Which operators carry a lower bound: H₄⁻ on a triangular lattice with spacing 1.20 Å

H₄⁻, on the sites (0,1), (1,1), (1,2), (2,0) of a triangular lattice (axes at 60°) with spacing 1.20 Å. We keep all 5 electrons, in 4 delocalized ROHF/cc-pVDZ orbitals of the doublet, named by their main parts. Filled in the mean field: 1 = s(H1) + s(H2) + s(H3) + s(H4), 2 = s(H3) − s(H4). Half filled: 3 = s(H1). Empty: 4 = s(H2) − s(H3) − s(H4).

Let a_p and b_p remove an up and a down electron from orbital p, and E_pq = a_p†a_q + b_p†b_q. Then H = Σ h_pq E_pq + ½ Σ (pq|rs) (E_pq E_rs − δ_qr E_ps) is defined by these rounded integrals, with h_pq = h_qp and (pq|rs) = (qp|rs) = (rs|pq). Any others are set to zero. That can drop small repulsion integrals, apart from their mean field, which we add to h. With that and the rounding, this H is only a model of the active space. Energies are in millihartree.
h11 = −1738, h22 = −1291, h33 = −1319, h44 = −1167, h13 = −22, h14 = −189, h34 = −46
(11|11) = 461, (11|22) = 370, (11|33) = 350, (11|44) = 492, (22|22) = 384, (22|33) = 263, (22|44) = 383, (33|33) = 502, (33|44) = 355, (44|44) = 565
(12|12) = 94, (13|13) = 66, (14|14) = 112, (23|23) = 28, (24|24) = 73, (34|34) = 42
(11|13) = −16, (11|14) = 87, (11|34) = 8, (22|13) = −51, (22|14) = −9, (22|34) = 42, (33|13) = 93, (33|14) = 25, (33|34) = −73, (44|13) = −18, (44|14) = 121, (44|34) = 10
(12|23) = −48, (12|24) = −73, (13|14) = 12, (13|34) = −43, (14|34) = −14, (23|24) = 43

E₀ is the lowest energy of this finite-basis H for N↑ = 3 up and N↓ = 2 down electrons. Write u_p = a_p†a_p and d_p = b_p†b_p for the occupations. ⟨H⟩ is linear in the moments, the expectation values of normal-ordered products, which make up the reduced density matrices (RDMs). As H is real, we can take the state to be real, so that a product and its adjoint have the same moment. Minimizing ⟨H⟩ over all values of the moments that meet a chosen set of necessary conditions is a semidefinite program, and gives a lower bound (the variational 2-RDM method, or bootstrap).

The N-representability conditions that we impose are:
- Sum rules: ⟨(N↑ − 3)X⟩ = ⟨(N↓ − 2)X⟩ = 0, where X is 1, a_p†a_q or b_p†b_q.
- Box bounds: a product of occupations has a moment between 0 and 1, and any other moment is within ±0.5.
- ⟨A†A⟩ ≥ 0 for each single operator A that is a product of one or two creators or annihilators.
- The square O†O has ⟨O†O⟩ ≥ 0 for every real combination O of the operators in a chosen basis, so that their moment matrix ⟨A†B⟩ is positive semidefinite. It has a block for each way of changing N↑ and N↓: a†a (with b†b and 1), a†b, b†a, aa, ba, bb, a†a†, a†b†, b†b†, a, b, a† and b†. Complete blocks give the P (pair), Q (hole pair) and G (particle–hole) conditions.

This H is small enough to diagonalize, so we do that first. To make a trial state, we take the main kets of the exact lowest state, and optimize and round their amplitudes. This trial state, which we don't normalize, gives an upper bound. In its kets, pq creates the singlet pair a_p†b_q† + a_q†b_p†, pp creates a_p†b_p†, and a lone p creates a_p†.
ψ = 500|11 22 3⟩ − 40|22 44 3⟩ + 39|11 33 4⟩ − 35|11 44 3⟩ − 34|22 34 1⟩ − 19|22 33 1⟩ − 10|14 22 3⟩ − 6|22 44 1⟩ + 4|11 22 4⟩ + 3|22 33 4⟩ + 3|33 44 1⟩
Its energy is U ≈ −4130.085, and its correlation energy, counted from its first ket, is 22. The orbitals hold 1.98, 1.98, 1.01 and 0.04 electrons, each rounded separately. By the gap we mean U minus the lower bound, and by a gain or loss a rise or fall of the lower bound. We also use E₀ to judge our progress and decide when to stop.

We start with all 137 operators in the basis. The bound is then −4130.088, and the gap is 0.003. Adding the T1 and T2 conditions as well, ⟨O†O + OO†⟩ ≥ 0 for every cubic O, would leave 0.003. The question is which of our operators the bound needs, if we let the gap grow to a limit of about 5.2. Choices are made before rounding, and ties or very near ties are broken arbitrarily. Gains, losses and computed bounds follow from the rounded gaps, so a very small gain or loss shows as zero. Moments, matrix entries, weights and other diagnostics are each rounded from unrounded values, so they can disagree in the last digits, or show as zero when small. Numbers are computed in floating point unless they are called proved. Proved bounds are rounded outwards, and the windows between them come from the printed numbers, as do percentages. By the minimizer we mean the optimal moments, taken near their analytic centre if they aren't unique.

Leaving aside the smallest blocks:
block | operators | gap without it | gap with no other block
a†a | 33 | 0.103 | 16.71
a†b | 16 | 0.877 | 117.0
b†a | 16 | 0.003 | 1091
aa | 6 | 0.003 | 2751
ba | 16 | 0.003 | 577
bb | 6 | 0.003 | 2762
a†a† | 6 | 0.003 | 2810
a†b† | 16 | 6.32 | 114.7
b†b† | 6 | 0.003 | 2762

The dual solution is a certificate: it writes ⟨H⟩ as the bound plus nonnegative terms, such as weighted squares. A term's slack is its value in ψ, so the slacks add up to the gap and show where the bound, or ψ, falls short. In a tight certificate, an operator's square can therefore have a large weight only if the operator nearly annihilates ψ. A certificate's split into squares isn't unique, so squares that we quote in different places can come from different splits.

These are some of the certificate's main squares:
weight | operator | slack
630 | a1†b4 − 0.18 a4†b4 − 0.08 a4†b1 − 0.07 a3†b3 + … | <0.0001
570 | a1†b1† + 0.23 a2†b2† + 0.13 a4†b1† + 0.12 a3†b1† + … | 0.0005
512 | a2†b4 + 0.1 a1†b2 − 0.08 a4†b2 + 0.06 a2†b1 + … | 0.0001
322 | a2†b2† − 0.41 a3†b1† − 0.27 a4†b1† − 0.23 a1†b3† + … | 0.0002
225 | a3†b1† + 0.07 a1†b3† − 0.07 a4†b3† − 0.04 a3†b4† + … | <0.0001
To see why a1†b4 and a4†b1 go together, note that a1†b4|22 44 3⟩ = −a4†b1|11 22 3⟩. These kets have amplitudes −40 and 500 in ψ, so they cancel in a1†b4 − 0.08 a4†b1. Its square averages to 0 in ψ, against 0.0062 for a1†b4 alone.
Since a1†b1† puts an electron into the nearly full orbital 1, it nearly annihilates ψ, and its square averages to only 0.0063 there.
Note that a2†b4|11 44 3⟩ = −a4†b2|11 22 3⟩. These kets have amplitudes −35 and 500 in ψ, so they cancel in a2†b4 − 0.07 a4†b2. Its square averages to 0.000022 in ψ, against 0.0048 for a2†b4 alone.

We first remove the whole of blocks b†a, aa, ba, bb, a†a†, b†b†, a, b, a† and b†, which leaves a gap of 0.003. We then try removing each operator in turn, and drop a1†a2, a1†a3, a2†a1, a2†a3, a2†a4, a3†a2, u3, a3†a4, a4†a2, b1†b2, b2†b1, d2, b2†b3, b2†b4, b3†b2, b4†b1, b4†b2, b4†b3, a2†b3, a1†b2†, a1†b4†, a3†b2† and a3†b4†, which add little. That leaves a gap of 0.014. From here we remove one operator at a time. Removing an operator is like adding an infinite ε to its diagonal entry in the moment matrix. As ε grows, the bound falls at the rate Z, the operator's diagonal entry in the certificate's Gram matrix. But Z shrinks as other operators take over, at first over the range r = −Z/(dZ/dε). So Zr is a rough guide to the loss. It is usually too low, and far too low if the others can't take over fully. One extra solve gives Z and r for every operator, from the interior-point solver's Hessian on the central path at a barrier weight of gap/200. The first time, we try every removal by solving again. After that we try the four with the least Zr, five at random, and those that lost least when last tried. We take the one that loses least, and the tables show it with a random sample of the others that we tried.

With 42 operators left, the gap is 0.014. We try 42 removals, and show 7.
operator | Z | r | Zr | loss
u1 | 8.4 | 0.00068 | 0.006 | 0.012
d4 | 6.1 | 0.00019 | 0.001 | 0.019
a2†b2 | 201 | 0.00080 | 0.16 | 334
a3†b1 | 61 | 0.00030 | 0.018 | 62.2
a3†b2 | 61 | 0.00026 | 0.016 | 43.1
a3†b1† | 202 | 0.00033 | 0.067 | 5.46
a4†b2† | 16 | 0.011 | 0.18 | 14.60
We remove u1. That makes the constant matter more: its loss rises from 0.041 to 0.092.

Next we remove b3†b1, which leaves a gap of 0.036.

With 40 operators left, the gap is 0.036. We try 14 removals, and show 7.
operator | Z | r | Zr | loss
a1†a4 | 0.37 | 0.017 | 0.006 | 0.079
u4 | 6.9 | 0.0027 | 0.019 | 0.032
d1 | 27 | 0.0013 | 0.035 | 0.068
b1†b4 | 8.0 | 0.0019 | 0.015 | 3.66
b3†b4 | 17 | 0.0024 | 0.041 | 0.088
d4 | 12 | 0.0015 | 0.018 | 0.054
a2†b1 | 40 | 0.00029 | 0.012 | 0.164
We remove u4. That makes d4 matter more: its loss rises from 0.054 to 0.095.

With 39 operators left, the gap is 0.068. We try 12 removals, and show 6.
operator | Z | r | Zr | loss
a4†a1 | 0.13 | 0.47 | 0.061 | 0.151
a4†a3 | 0.12 | 0.34 | 0.041 | 0.090
b3†b4 | 18 | 0.0040 | 0.072 | 0.139
d4 | 17 | 0.0014 | 0.024 | 0.095
a2†b1 | 46 | 0.00044 | 0.020 | 0.166
a3†b3† | 469 | 0.0013 | 0.61 | 47.0
We remove a4†a3.
The new minimizer has ⟨d1d3⟩ = 0.010 (0.006 in ψ). For A = b1†b3, B = a4†a3 and C = u2,
⟨A†A⟩ = ⟨d3⟩ − ⟨d1d3⟩ = 0.0044
⟨A†B⟩ = ⟨a3†b1†b3a4⟩ = 0.069, ⟨B†B⟩ = ⟨u3⟩ − ⟨u3u4⟩ = 0.98
⟨A†C⟩ = ⟨u2b1†b3⟩ = 0.038, ⟨B†C⟩ = ⟨u2a3†a4⟩ = −0.01, ⟨C†C⟩ = ⟨u2⟩ = 0.99
So O = A − 0.07B − 0.04C has ⟨O†O⟩ = −0.0020, against 0.00013 in ψ.

With 38 operators left, the gap is 0.158. We try 13 removals, and show 6.
operator | Z | r | Zr | loss
1 | 88 | 0.0017 | 0.15 | 0.175
d1 | 27 | 0.0047 | 0.13 | 0.156
b1†b3 | 5.1 | 0.0079 | 0.040 | 0.075
d4 | 29 | 0.0061 | 0.18 | 0.205
a3†b1 | 58 | 0.00076 | 0.044 | 105.5
a4†b1 | 4.1 | 0.35 | 1.4 | 3.98
We remove b1†b3. That makes b3†b4 matter more: its loss rises from 0.101 to 3.99.
The new minimizer has ⟨d4b1†b3⟩ = 0.0047 (0.000 in ψ; coefficient −8 in ⟨H⟩, counting every term with this moment), ⟨d1d3⟩ = 0.0112 (0.006 in ψ), ⟨d1⟩ = 0.9848, ⟨d3⟩ = 0.0150, ⟨d4⟩ = 0.0137, ⟨d1d4⟩ = 0.0023 and ⟨b1†b3⟩ = 0.038. For O = b1†b3 − 0.7 d4 − 0.5 d1 + 0.46,
⟨O†O⟩ = [⟨d3⟩ − ⟨d1d3⟩] + 0.49⟨d4⟩ + 0.25⟨d1⟩ + 0.2116 − 1.4⟨d4b1†b3⟩ − 0.08⟨b1†b3⟩ + 0.7⟨d1d4⟩ − 0.644⟨d4⟩ − 0.46⟨d1⟩ = 0.46831 (diagonal) − 0.46984 (cross terms) = −0.00153, against 0.0083 in ψ.

With 37 operators left, the gap is 0.233. We try 13 removals, and show 8.
operator | Z | r | Zr | loss
a1†a4 | 1.9 | 0.0088 | 0.017 | 0.250
b1†b4 | 6.1 | 0.0013 | 0.008 | 4.63
d3 | 11 | 0.016 | 0.18 | 3.79
b3†b4 | 22 | 0.0034 | 0.075 | 3.99
d4 | 28 | 0.0046 | 0.13 | 0.153
a2†b1 | 45 | 0.00088 | 0.040 | 0.172
a3†b2 | 44 | 0.00065 | 0.029 | 43.1
a1†b1† | 840 | 0.0048 | 4.0 | 6.06
We remove d4.
The new minimizer has ⟨d1d4⟩ = 0 (0.005 in ψ), ⟨u2⟩ = 0.9888, ⟨d1⟩ = 0.98495, ⟨d4⟩ = 0.01401, ⟨u2d1⟩ = 0.9738 and ⟨u2d4⟩ = 0.0088. For O = d4 + 0.9 d1 + 0.4 u2 − 1.3,
⟨O†O⟩ = ⟨d4⟩ + 0.81⟨d1⟩ + 0.16⟨u2⟩ + 1.69 + 1.8⟨d1d4⟩ + 0.8⟨u2d4⟩ − 2.6⟨d4⟩ + 0.72⟨u2d1⟩ − 2.34⟨d1⟩ − 1.04⟨u2⟩ = 2.66003 (diagonal) − 2.66139 (cross terms) = −0.00136, against 0.0076 in ψ.

With 36 operators left, the gap is 0.386. We try 10 removals, and show 7.
operator | Z | r | Zr | loss
1 | 8.5 | 0.0061 | 0.052 | 0.113
a1†a4 | 5.5 | 0.010 | 0.055 | 0.497
a3†a1 | 56 | 0.0046 | 0.26 | 3.83
d1 | 1.2 | 0.012 | 0.014 | 2.96
a1†b2 | 33 | 0.0014 | 0.046 | 73.3
a2†b4 | 395 | 0.013 | 5.1 | 119.0
a2†b4† | 88 | 0.012 | 1.1 | 1.028
We remove the constant.
The new minimizer has ⟨u2a1†a4⟩ = −0.0063 (−0.023 in ψ; coefficient 128 in ⟨H⟩), ⟨u2⟩ = 0.9889, ⟨u4⟩ = 0.023, ⟨u1u4⟩ = 0.016 and ⟨a1†a4⟩ = −0.0221. For O = a1†a4 − 0.7 u2 + 0.7,
⟨O†O⟩ = [⟨u4⟩ − ⟨u1u4⟩] + 0.49⟨u2⟩ + 0.49 − 1.4⟨u2a1†a4⟩ + 1.4⟨a1†a4⟩ − 0.98⟨u2⟩ = 0.0070 + 0.4846 + 0.4900 + 0.0088 − 0.0309 − 0.9691 = −0.0096, against 0.012 in ψ.

With 35 operators left, the gap is 0.499. We try 11 removals, and show 6.
operator | Z | r | Zr | loss
a1†a4 | 7.9 | 0.017 | 0.13 | 0.799
a4†a1 | 0.25 | 0.72 | 0.18 | 2.84
d3 | 6.3 | 0.0075 | 0.047 | 3.65
a2†b1 | 39 | 0.00075 | 0.029 | 0.159
a3†b2 | 36 | 0.00061 | 0.022 | 43.1
a4†b1† | 246 | 0.062 | 15 | 30.2
We remove a2†b1. That makes a2†b4† matter more: its loss rises from 5.95 to 11.97.
The new minimizer has ⟨a1†b4†b2a2⟩ = −0.0003 (−0.0014 in ψ; coefficient −146 in ⟨H⟩) and ⟨u2b1†b4⟩ = 0.0500 (0.0484 in ψ; coefficient −18 in ⟨H⟩). For A = a2†b4, B = a1†b2, C = a2†b1 and D = a4†b2,
⟨A†A⟩ = ⟨d4⟩ − ⟨u2d4⟩ = 0.00526
⟨A†B⟩ = −⟨a1†b4†b2a2⟩ = 0.00030, ⟨B†B⟩ = ⟨d2⟩ − ⟨u1d2⟩ = 0.0068
⟨A†C⟩ = ⟨b1†b4⟩ − ⟨u2b1†b4⟩ = −0.00134, ⟨B†C⟩ = −⟨a1†b1†b2a2⟩ = −0.0064, ⟨C†C⟩ = ⟨d1⟩ − ⟨u2d1⟩ = 0.0110
⟨A†D⟩ = −⟨a2†b2†b4a4⟩ = 0.0696, ⟨B†D⟩ = −⟨d2a1†a4⟩ = 0.0217, ⟨C†D⟩ = −⟨a2†b2†b1a4⟩ = −0.006, ⟨D†D⟩ = ⟨d2⟩ − ⟨u4d2⟩ = 0.977
So O = A + 0.5B + 0.3C − 0.08D has ⟨O†O⟩ = −0.00081, against 0.00052 in ψ.

With 34 operators left, the gap is 0.658. We try 13 removals, and show 6.
operator | Z | r | Zr | loss
a1†a4 | 7.8 | 0.015 | 0.12 | 0.754
d3 | 4.6 | 0.010 | 0.046 | 3.65
b3†b4 | 15 | 0.0038 | 0.057 | 4.00
a3†b4 | 466 | 0.0058 | 2.7 | 163.5
a2†b4† | 110 | 0.018 | 2.0 | 11.97
a4†b2† | 17 | 0.042 | 0.71 | 16.97
We remove a1†a4.
The new minimizer has ⟨u2a1†a4⟩ = 0.09 (−0.02 in ψ; coefficient 128 in ⟨H⟩), ⟨u2⟩ = 0.99, ⟨u4⟩ = 0.02, ⟨d1⟩ = 0.98, ⟨u1u4⟩ = 0.02, ⟨u2d1⟩ = 0.97 and ⟨d1a1†a4⟩ = −0.02. For O = a1†a4 − 0.7 u2 + 0.7 d1,
⟨O†O⟩ = [⟨u4⟩ − ⟨u1u4⟩] + 0.49⟨u2⟩ + 0.49⟨d1⟩ − 1.4⟨u2a1†a4⟩ + 1.4⟨d1a1†a4⟩ − 0.98⟨u2d1⟩ = 0.000 + 0.485 + 0.480 − 0.126 − 0.028 − 0.951 = −0.140, against 0.025 in ψ.

With 33 operators left, the gap is 1.412. We try 12 removals, and show 5.
operator | Z | r | Zr | loss
a3†a1 | 52 | 0.0041 | 0.21 | 3.73
a4†a1 | 1.2 | 0.87 | 1.0 | 5.85
a1†b2 | 15 | 0.055 | 0.83 | 73.2
a1†b4 | 434 | 0.0067 | 2.9 | 180.0
a4†b2 | 2.6 | 0.84 | 2.2 | 3.21
We remove a4†b2. That makes a4†b4† matter more: its loss rises from 8.87 to 71.2.
The new minimizer has ⟨a2†b2†b4a4⟩ = −0.120 (−0.07 in ψ; coefficient 146 in ⟨H⟩), ⟨d2⟩ = 0.98, ⟨d4⟩ = 0.013, ⟨u2d4⟩ = 0.009 and ⟨u4d2⟩ = 0.01. For O = a2†b4 − 0.1 a4†b2,
⟨O†O⟩ = [⟨d4⟩ − ⟨u2d4⟩] + 0.01[⟨d2⟩ − ⟨u4d2⟩] + 0.2⟨a2†b2†b4a4⟩ = 0.0040 + 0.0097 − 0.0240 = −0.0103, against 0.0009 in ψ.

Every removal that we try now would take the gap past our limit, so we stop. A check of all the removals shows that the cheapest, of a4†b1, would raise it to 7.74. We end with these 32 operators, for which the bound is −4134.71 and the gap is 4.62:
Block a†a: u2, a3†a1, a4†a1, d1, b1†b4, d3, b3†b4
Block a†b: all but a2†b1, a2†b3 and a4†b2
Block a†b†: all but a1†b2†, a1†b4†, a3†b2† and a3†b4†

Losses don't add. Two operators that can stand in for each other lose more together than the sum, and two that need each other lose less. We try a random 40 of the 369 pairs that share an orbital or a block. These are the three that lose most relative to the sum, the two that lose least, and three more at random:
A | B | without A | without B | without both
d3 | a2†b3† | 3.62 | 41.1 | 138.3
a1†b1 | a2†b2 | 222.9 | 336 | 465
a1†b1 | a3†b1 | 222.9 | 110.3 | 362
a1†b3 | a4†b4 | 118.5 | 351 | 451
a1†b4 | a3†b4 | 210.1 | 183.1 | 497
a3†b2 | a4†b3 | 42.8 | 89.5 | 131.2
a3†b3 | a1†b3† | 144.3 | 48.5 | 264.2
a2†b2† | a4†b3† | 395 | 48.5 | 403

For a proof in whole numbers, we take the conditions that we chose, and leave out operators or split blocks wherever that loses little. We then search for whole numbers near their sum-of-squares certificate for 4⟨H⟩, by lattice reduction and simulated annealing. Each Gram matrix Z below is given by its lower triangle. It is positive semidefinite, since in Gaussian elimination every pivot is positive, and so Σ Z_AB ⟨A†B⟩ ≥ 0.

b1†b4: 486
a3†a1: 37 250
b3†b4: 4 −145 110
u2: −135 4 10 56
d1: 105 −4 −12 −48 42
d3: 16 76 −44 0 −1 28
a4†a1: 51 12 −7 −16 13 4 6
Pivots: 486, 247, 25, 2.2, 0.11, 0.54, 0.07

a1†b1: 2608
a3†b4: −48 1498
a1†b4: 78 −208 1461
a3†b3: −198 86 27 1105
a4†b4: −448 128 −520 −168 1088
a2†b2: −376 −172 292 −112 −205 819
a1†b3: 96 172 −238 −283 56 192 464
a3†b1: 167 326 −11 −8 56 192 129 309
a4†b3: 0 −143 35 452 −218 −75 −145 −53 245
a4†b1: −74 44 −84 84 −11 −9 0 0 34 15
Pivots: 2608, 1497, 1430, 1084, 799, 629, 255, 110, 8.3, 0.03

a2†b4: 643
a1†b2: 292 135
a3†b2: −172 −76 52
Pivots: 643, 2.4, 4.1

a1†b1†: 3281
a2†b2†: 376 2213
a3†b3†: 393 112 1835
a3†b1†: 387 −192 432 1049
a4†b1†: 297 −292 −225 −136 957
a1†b3†: 100 −192 293 66 48 75
a4†b4†: 313 292 25 −12 47 −14 64
a4†b3†: 48 172 −8 −88 30 −13 28 21
Pivots: 3281, 2170, 1786, 891, 820, 3.3, 0.07, 0.02

a2†b1†: 1878
a2†b3†: −136 736
a2†b4†: −327 364 219
a4†b2†: −301 97 87 62
Pivots: 1878, 726, 2.6, 5.8

Single squares, with |O|² = O†O: 270|a2†a4†|² + 110|a1†a4†|²
Sum rules: (N↑ − 3)(−1902 + 775 u1 − 32 a1†a3 + 544 a1†a4 + 329 u2 + 611 u3 − 8 a3†a4 + 641 u4 + 1026 d1 − 136 b1†b3 + 852 b1†b4 + 1470 d2 + 1644 d3 − 412 b3†b4 + 3284 d4) + (N↓ − 2)(968 + 145 u1 − 560 a1†a3 − 72 a1†a4 − 1328 u2 − 366 u3 + 336 a3†a4 + 651 d1 − 24 b1†b3 + 512 b1†b4 + 453 d2 + 487 d3 − 8 b3†b4 + 787 d4)
Subtract the averages of all these from 4⟨H⟩. For example, these coefficients of 4⟨H⟩ split as follows:
⟨a1†a4⟩: −1512 = −568 (a†b†) − 944 (sum rules)
⟨b1†b4⟩: −1512 = 210 (a†a) + 786 (a†b) + 560 (a†b†) − 3068 (sum rules)
⟨u1b1†b4⟩: 696 = −156 (a†b) + 852 (sum rules)
⟨a1†b1†b4a4⟩: 896 = 102 (a†a) + 168 (a†b) + 626 (a†b†)
⟨a2†b2†b3a4⟩: 344 = 344 (a†b†)
⟨a2†b2†b4a4⟩: 584 = 584 (a†b†)
⟨u3b1†b3⟩: 744 = 16 (a†b) + 864 (a†b†) − 136 (sum rules)
⟨d2b1†b4⟩: 512 = 512 (sum rules)
The remainder is −16540 + 568⟨d1d4⟩ + 88⟨d3d4⟩, which by the box bounds is at least −16540.
So E₀ ≥ −16540/4. The computed bound was −4134.71, so this shorter proof gives up 0.29.

With the trial state, we have proved −4135.00 ≤ E₀ ≤ −4130.08, a window of 4.92, or 22% of ψ's correlation energy. Our earlier diagonalization gave E₀ ≈ −4130.09, so the lower bound is off by 4.91 and the upper by 0.01.